H₄³⁺ as two crossed pairs: a lower bound from the local energy, built term by term

An electron moves around these fixed nuclei, with positions (x, y, z) in bohr:
  1: charge 1 at (0.5, 0, 0.6)
  2: charge 1 at (0, 0.5, −0.6)
  3: charge 1 at (0, −0.5, −0.6)
  4: charge 1 at (−0.5, 0, 0.6)
E is the ground-state energy. In atomic units, without the constant repulsion between the nuclei, H = −∇²/2 + V, where V is the sum over the nuclei of −(charge)/(distance from the nucleus). Write Δ for ∇².
A variational calculation with many Gaussians gives E ≈ −3.1929 (computed). The task is to prove a lower bound without a basis set.

Terms that are alike share a coefficient, and are written as sums:
  Σ is over all the nuclei
  Σ_K is over the pairs (1, 4) and (2, 3), 1.0 apart
  Σ_L is over the pairs (1, 2), (1, 3), (2, 4) and (3, 4), 1.4 apart
  Σ_T is over the triples (1, 2, 3), (2, 1, 4), (3, 1, 4) and (4, 2, 3)
Inside a sum, a, b and d are the electron's distances from the first, second and third nucleus. So |∇a| = 1 and Δa = 2/a, and c = ∇a·∇b is the cosine of the angle between the directions to the two nuclei. Also r² = x² + y² + z².

The local energy of φ = exp(−S) is
  W = Hφ/φ = V + ΔS/2 − |∇S|²/2.
For any state ψ, integration by parts gives ⟨ψ|H − W|ψ⟩ = ∫|∇ψ − ψ∇φ/φ|²/2 ≥ 0, so E ≥ inf W (Barta's inequality). Here S must be finite inside the region. It may have cusps, but no kink across a surface, which would add a delta function to W. W is concave in the coefficients of S, so optimizing them is a convex problem with one constraint for each configuration, and only a few constraints are active. Adding a multiple of f to S changes W at the rate Δf/2 − ∇S·∇f. It can raise the best bound by at most its coefficient times the sum of these rates, weighted by the active constraints' Lagrange multipliers. Limits are for ε → 0⁺. Where W diverges, the constraint is that its leading coefficient is not negative, and the rates are those of that coefficient. The rates use the printed coefficients. Multipliers and optimized values are only computed. The multipliers add up to 1, apart from those where W diverges, and negligible ones are left out. “Proved” means that W ≥ the bound was verified for all configurations by interval arithmetic on boxes, with 1/r as a coordinate far away, and with each pole bounded through its coefficient. Proved bounds are rounded down, and the gaps and their percentages come from the bounds and E as printed.

Start with S = α Σ(a), a product of orbitals on all the nuclei. W's poles at the nuclei must not be negative, so α ≥ 1. But far away all the ∇a are parallel, so |∇S|² tends to at least 16, and the best bound is only −8. S needs each cusp only near its own nucleus.

Each new term comes from a scan of simple ones, with additive constants sized from the variational calculation. Every candidate in turn is added, with all the coefficients roughly optimized, and one is picked by how close its bound comes to the computed E, with a penalty for a long formula. The other candidates shown are sampled afterwards, favouring those that gain, but leaving out any that beat it or nearly tie. Pairs of the candidates shown are tried too, though some may be skipped. A pair is kept only if it looks clearly better than those tried that include the term picked and have no tiny coefficient. The search also tries dropping a term that it added earlier, or changing any additive constant in it. These tries are reported only when they are adopted.

Round 1. About 90 candidates are tried for a term βf, including these:
  f = x²y²/(0.2 + r²)², Δf = 2x²/(0.2 + r²)² + 2y²/(0.2 + r²)² − 44x²y²/(0.2 + r²)³ + 24r²x²y²/(0.2 + r²)⁴.
  f = 1/Σ(a), for which, with m for the sum, ∇m = Σ((1)∇a), Δm = Σ(2/a) and Δf = 2|∇m|²/m³ − Δm/m².
  f = Σ_L((a − b)⁴), Δf = Σ_L(8(a − b)³/a − 8(a − b)³/b + 24(1 − c)(a − b)²).
  f = ln(Σ(a)), for which, with m for the sum, ∇m = Σ((1)∇a), Δm = Σ(2/a) and Δf = Δm/m − |∇m|²/m².
  f = ln(Σ(exp(−a))), for which, with m for the sum, ∇m = Σ((−exp(−a))∇a), Δm = Σ((1 − 2/a) exp(−a)) and Δf = Δm/m − |∇m|²/m².
With all the coefficients optimized again:
  f | best β | bound
  x²y²/(0.2 + r²)² | no gain (meaning under about 1% of what is left to gain)
  1/Σ(a) | −1.6 | −6.45
  Σ_L((a − b)⁴) | −0.029 | −3.96
  ln(Σ(a)) | 0.80 | −6.47
  ln(Σ(exp(−a))) | −1.8 | −3.27
Keep ln(Σ(exp(−a))), so that S = α Σ(a) + β ln(Σ(exp(−a))).
With β = −1.8 and α = 0.09, E ≥ −3.271 is proved, which leaves a gap of 0.078 to the computed E.
At the optimum, the active constraints are:
  (1) (0, 0.54, 0.51), 0.74 from nuclei 1 and 4: multiplier 0.76
  (2) (0.67, 0, 0.87), 0.32 from nucleus 1: multiplier 0.24

Round 2. About 80 candidates are tried for a term γf, including these:
  f = Σ(√(1 + a²)), Δf = Σ(3/√(1 + a²) − a²/((1 + a²)√(1 + a²))).
  f = Σ_K(1/(a² + b²)), Δf = Σ_K(−12/(a² + b²)² + 8a²/(a² + b²)³ + 8b²/(a² + b²)³ + 16abc/(a² + b²)³).
  f = ln(Σ(1/(0.5 + a))), for which, with m for the sum, ∇m = Σ((−1/(0.5 + a)²)∇a), Δm = Σ(2/(0.5 + a)³ − 2/(a(0.5 + a)²)) and Δf = Δm/m − |∇m|²/m².
  f = √(2 + r²), Δf = 3/√(2 + r²) − r²/((2 + r²)√(2 + r²)).
One more from the sample is left out, because its weighted sum of rates is unreliable.
With all the coefficients optimized again:
  f | rates at (1), (2) | weighted sum | best γ | bound
  Σ(√(1 + a²)) | 1.1, −1.7 | 0.43 | 0.15 | −3.223
  Σ_K(1/(a² + b²)) | 1.1, 2.3 | 1.4 | 0.0042 | −3.264
  ln(Σ(1/(0.5 + a))) | 0.18, 0.16 | 0.18 | 0.093 | −3.254
  √(2 + r²) | 0.27, −0.49 | 0.088 | 0.67 | −3.236
Keep Σ(√(1 + a²)), so that S = α Σ(a) + β ln(Σ(exp(−a))) + γ Σ(√(1 + a²)).
With γ = 0.15, β = −1.972 and α = −0.051, E ≥ −3.225 is proved, which leaves a gap of 0.032.
At the optimum, the active constraints are:
  (1) (0, 1, 0.9), 1.2 from nuclei 1 and 4: multiplier 0.42
  (2) (0, 0, 0), 0.78 from nuclei 1, 2, 3 and 4: multiplier 0.35
  (3) (0.63, 0, 0.8), 0.24 from nucleus 1: multiplier 0.23

Round 3. About 70 candidates are tried for a term δf, including these:
  f = Σ_L((a − b)⁴).
  f = 1/Σ(1/(0.5 + a)), for which, with m for the sum, ∇m = Σ((−1/(0.5 + a)²)∇a), Δm = Σ(2/(0.5 + a)³ − 2/(a(0.5 + a)²)) and Δf = 2|∇m|²/m³ − Δm/m².
  f = ln(Σ(a)).
  f = Σ_K(1/(1 + ab)), Δf = Σ_K(−2a/(b(1 + ab)²) − 2b/(a(1 + ab)²) − 2c/(1 + ab)² + 2a²/(1 + ab)³ + 2b²/(1 + ab)³ + 4abc/(1 + ab)³).
  f = ln(1 + r²), Δf = 6/(1 + r²) − 4r²/(1 + r²)².
  f = ln(0.2 + r²), Δf = 6/(0.2 + r²) − 4r²/(0.2 + r²)².
With all the coefficients optimized again:
  f | rates at (1), (2), (3) | weighted sum | best δ | bound
  Σ_L((a − b)⁴) | 2.2, 0, −66 | −14 | −0.0012 | −3.214
  1/Σ(1/(0.5 + a)) | −0.276, 0.125, 0.300 | −0.0032 | no gain
  ln(Σ(a)) | −0.831, 1.64, −0.488 | 0.11 | 0.064 | −3.220
  Σ_K(1/(1 + ab)) | 0.90, −0.99, −0.61 | −0.11 | −0.036 | −3.220
  ln(1 + r²) | −1.2, 3, −1.0 | 0.32 | 0.029 | −3.219
  ln(0.2 + r²) | −2.0, 15, −2.2 | 3.9 | 0.0038 | −3.217
Keep Σ_L((a − b)⁴), so that S = α Σ(a) + β ln(Σ(exp(−a))) + γ Σ(√(1 + a²)) + δ Σ_L((a − b)⁴).
With δ = −0.0012, γ = 0.15, β = −1.9 and α = −0.0352, E ≥ −3.215 is proved, which leaves a gap of 0.022.
At the optimum, the active constraints are:
  (1) (0, 0.8, 0.9), 0.99 from nuclei 1 and 4: multiplier 0.55
  (2) (0, 0, 0.4), 0.54 from nuclei 1 and 4: multiplier 0.31
  (3) (0.7, 0, 0.65), 0.21 from nucleus 1: multiplier 0.14

Round 4. About 70 candidates are tried for a term ηf, including these:
  f = Σ_L(ln(1 + ab)), Δf = Σ_L(2a/(b(1 + ab)) + 2b/(a(1 + ab)) + 2c/(1 + ab) − a²/(1 + ab)² − b²/(1 + ab)² − 2abc/(1 + ab)²).
  f = Σ_L(ln(0.2 + ab)), Δf = Σ_L(2a/(b(0.2 + ab)) + 2b/(a(0.2 + ab)) + 2c/(0.2 + ab) − a²/(0.2 + ab)² − b²/(0.2 + ab)² − 2abc/(0.2 + ab)²).
  f = Σ_K((a − b)²/(a + b)²), Δf = Σ_K(4(a − b)/(a(a + b)²) − 4(a − b)/(b(a + b)²) + 4(1 − c)/(a + b)² − 4(a − b)²/(a(a + b)³) − 4(a − b)²/(b(a + b)³) + 12(1 + c)(a − b)²/(a + b)⁴).
  f = Σ_K(ln(1 + (a − b)²)), Δf = Σ_K(4(a − b)/(a(1 + (a − b)²)) − 4(a − b)/(b(1 + (a − b)²)) + 4(1 − c)/(1 + (a − b)²) + 8(a − b)²(c − 1)/(1 + (a − b)²)²).
  f = ln(0.2 + r²).
  f = Σ_K(1/(a² + b²)).
  f = Σ_L(ab/(a + b)), Δf = Σ_L(2a/(b(a + b)) + 2b/(a(a + b)) + 2c/(a + b) − 2a(2 + c)/(a + b)² − 2b(2 + c)/(a + b)² + 4ab(1 + c)/(a + b)³).
With all the coefficients optimized again:
  f | rates at (1), (2), (3) | weighted sum | best η | bound
  Σ_L(ln(1 + ab)) | −3.57, 4.62, 3.86 | 0.0091 | no gain
  Σ_L(ln(0.2 + ab)) | −6.0, 7.5, 5.6 | −0.19 | no gain
  Σ_K((a − b)²/(a + b)²) | 0.27, 3.1, −2.3 | 0.79 | 0.0033 | −3.2123
  Σ_K(ln(1 + (a − b)²)) | 0.73, 4.2, −3.5 | 1.2 | 0.011 | −3.2058
  ln(0.2 + r²) | −1.9, 5.3, −2.0 | 0.32 | 0.0020 | −3.2133
  Σ_K(1/(a² + b²)) | 1.9, −15, 2.5 | −3.3 | −0.0020 | −3.2112
  Σ_L(ab/(a + b)) | −1.76, 2.13, 2.68 | 0.068 | no gain
Keep Σ_K(ln(1 + (a − b)²)), so that S = α Σ(a) + β ln(Σ(exp(−a))) + γ Σ(√(1 + a²)) + δ Σ_L((a − b)⁴) + η Σ_K(ln(1 + (a − b)²)).
With η = 0.01, δ = −0.0011, γ = 0.154, β = −1.954 and α = −0.0537, E ≥ −3.2061 is proved, which leaves a gap of 0.013.
At the optimum, the active constraints are:
  (1) (0.42, 0.83, 0.67), 0.84 from nucleus 1: multiplier 0.6
  (2) (0.17, 0, 0.27), 0.47 from nucleus 1: multiplier 0.26
  (3) (0, 0.68, −0.56), 0.18 from nucleus 2: multiplier 0.14

Round 5. About 60 candidates are tried for a term ζf, including these:
  f = Σ_L(1/(a² + b²)), Δf = Σ_L(−12/(a² + b²)² + 8a²/(a² + b²)³ + 8b²/(a² + b²)³ + 16abc/(a² + b²)³).
  f = Σ_L((a − b)²), Δf = Σ_L(12 − 4a/b − 4b/a − 4c).
  f = 1/Σ(a).
  f = Σ_L(ln(2 + ab)), Δf = Σ_L(2a/(b(2 + ab)) + 2b/(a(2 + ab)) + 2c/(2 + ab) − a²/(2 + ab)² − b²/(2 + ab)² − 2abc/(2 + ab)²).
  f = Σ_K((a − b)²/(a + b)²).
With all the coefficients optimized again:
  f | rates at (1), (2), (3) | weighted sum | best ζ | bound
  Σ_L(1/(a² + b²)) | 2.3, −7.4, 2.1 | −0.25 | no gain
  Σ_L((a − b)²) | 1.0, 8.5, −15 | 0.71 | 0.0020 | −3.2050
  1/Σ(a) | 0.17, −0.49, 0.020 | −0.023 | −0.031 | −3.2054
  Σ_L(ln(2 + ab)) | −2.1, 2.6, 3.5 | −0.094 | −0.0093 | −3.2052
  Σ_K((a − b)²/(a + b)²) | 0.257, 1.46, −3.80 | 0.0018 | no gain
Keep Σ_L((a − b)²), so that S = α Σ(a) + β ln(Σ(exp(−a))) + γ Σ(√(1 + a²)) + δ Σ_L((a − b)⁴) + η Σ_K(ln(1 + (a − b)²)) + ζ Σ_L((a − b)²).
With ζ = 0.002, η = 0.012, δ = −0.0008, γ = 0.155, β = −2.015 and α = −0.0703, E ≥ −3.2054 is proved, which leaves a gap of 0.013.
At the optimum, the active constraints are:
  (1) (0.85, 0.37, −0.69), 0.86 from nucleus 2: multiplier 0.57
  (2) (0.37, 0.3, 0.54), 0.33 from nucleus 1: multiplier 0.2
  (3) (0, 0.17, −0.28), 0.46 from nucleus 2: multiplier 0.18
  (4) (0, 0.62, −0.65), 0.13 from nucleus 2: multiplier 0.05

Round 6. About 55 candidates are tried for a term κf, including these:
  f = ln(1 + r²).
  f = Σ_L(ab/(a + b)).
  f = Σ_T(abd/(a + b + d)²).
  f = z²/(2 + r²)², Δf = 2/(2 + r²)² − 28z²/(2 + r²)³ + 24r²z²/(2 + r²)⁴.
With all the coefficients optimized again:
  f | rates at (1), (2), (3), (4) | weighted sum | best κ | bound
  ln(1 + r²) | −0.982, 0.580, 2.47, −0.672 | −0.033 | no gain
  Σ_L(ab/(a + b)) | −1.7, 2.0, 1.6, 7.8 | 0.11 | 0.0054 | −3.2049
  Σ_T(abd/(a + b + d)²) | −0.43, 0.53, 0.16, 3.0 | 0.040 | 0.015 | −3.2049
  z²/(2 + r²)² | −0.024, −0.082, 0.11, −0.11 | −0.016 | −0.27 | −3.2026
Keep z²/(2 + r²)², so that S = α Σ(a) + β ln(Σ(exp(−a))) + γ Σ(√(1 + a²)) + δ Σ_L((a − b)⁴) + η Σ_K(ln(1 + (a − b)²)) + ζ Σ_L((a − b)²) + κz²/(2 + r²)².
With κ = −0.27, ζ = 0.013, η = 0.005, δ = −0.0016, γ = 0.13, β = −2.09 and α = −0.0704, E ≥ −3.203 is proved, which leaves a gap of 0.010.
At the optimum, the active constraints are:
  (1) (0, 0.96, 0.46), 1.1 from nuclei 1 and 4: multiplier 0.63
  (2) (0.22, 0.41, −0.59), 0.24 from nucleus 2: multiplier 0.22
  (3) (0, 0, −0.3), 0.58 from nuclei 2 and 3: multiplier 0.12
  (4) (0, 0.73, −0.56), 0.23 from nucleus 2: multiplier 0.03

Round 7. About 55 candidates are tried for a term νf, including these:
  f = Σ_K(1/(2 + ab)), Δf = Σ_K(−2a/(b(2 + ab)²) − 2b/(a(2 + ab)²) − 2c/(2 + ab)² + 2a²/(2 + ab)³ + 2b²/(2 + ab)³ + 4abc/(2 + ab)³).
  f = Σ(1/(2 + a²)), Δf = Σ(8a²/(2 + a²)³ − 6/(2 + a²)²).
  f = 1/Σ(a).
One more from the sample is left out, because its weighted sum of rates is unreliable.
With all the coefficients optimized again:
  f | rates at (1), (2), (3), (4) | weighted sum | best ν | bound
  Σ_K(1/(2 + ab)) | 0.34, −0.49, −0.40, −0.43 | 0.046 | 0.051 | −3.2010
  Σ(1/(2 + a²)) | 0.61, −0.54, −1.2, 0.047 | 0.12 | 0.029 | −3.2004
  1/Σ(a) | 0.165, −0.143, −0.492, 0.0956 | 0.016 | 0.032 | −3.2022
Keep Σ(1/(2 + a²)), so that S = α Σ(a) + β ln(Σ(exp(−a))) + γ Σ(√(1 + a²)) + δ Σ_L((a − b)⁴) + η Σ_K(ln(1 + (a − b)²)) + ζ Σ_L((a − b)²) + κz²/(2 + r²)² + ν Σ(1/(2 + a²)).
With ν = 0.03, κ = −0.32, ζ = 0.016, η = 0.007, δ = −0.0016, γ = 0.128, β = −2.144 and α = −0.0763, E ≥ −3.2007 is proved, which leaves a gap of 0.0078.

In all, S = −0.0763 Σ(a) − 2.144 ln(Σ(exp(−a))) + 0.128 Σ(√(1 + a²)) − 0.0016 Σ_L((a − b)⁴) + 0.007 Σ_K(ln(1 + (a − b)²)) + 0.016 Σ_L((a − b)²) − 0.32z²/(2 + r²)² + 0.03 Σ(1/(2 + a²))
gives E ≥ −3.2007. The gap is 0.24% of the binding energy, −E.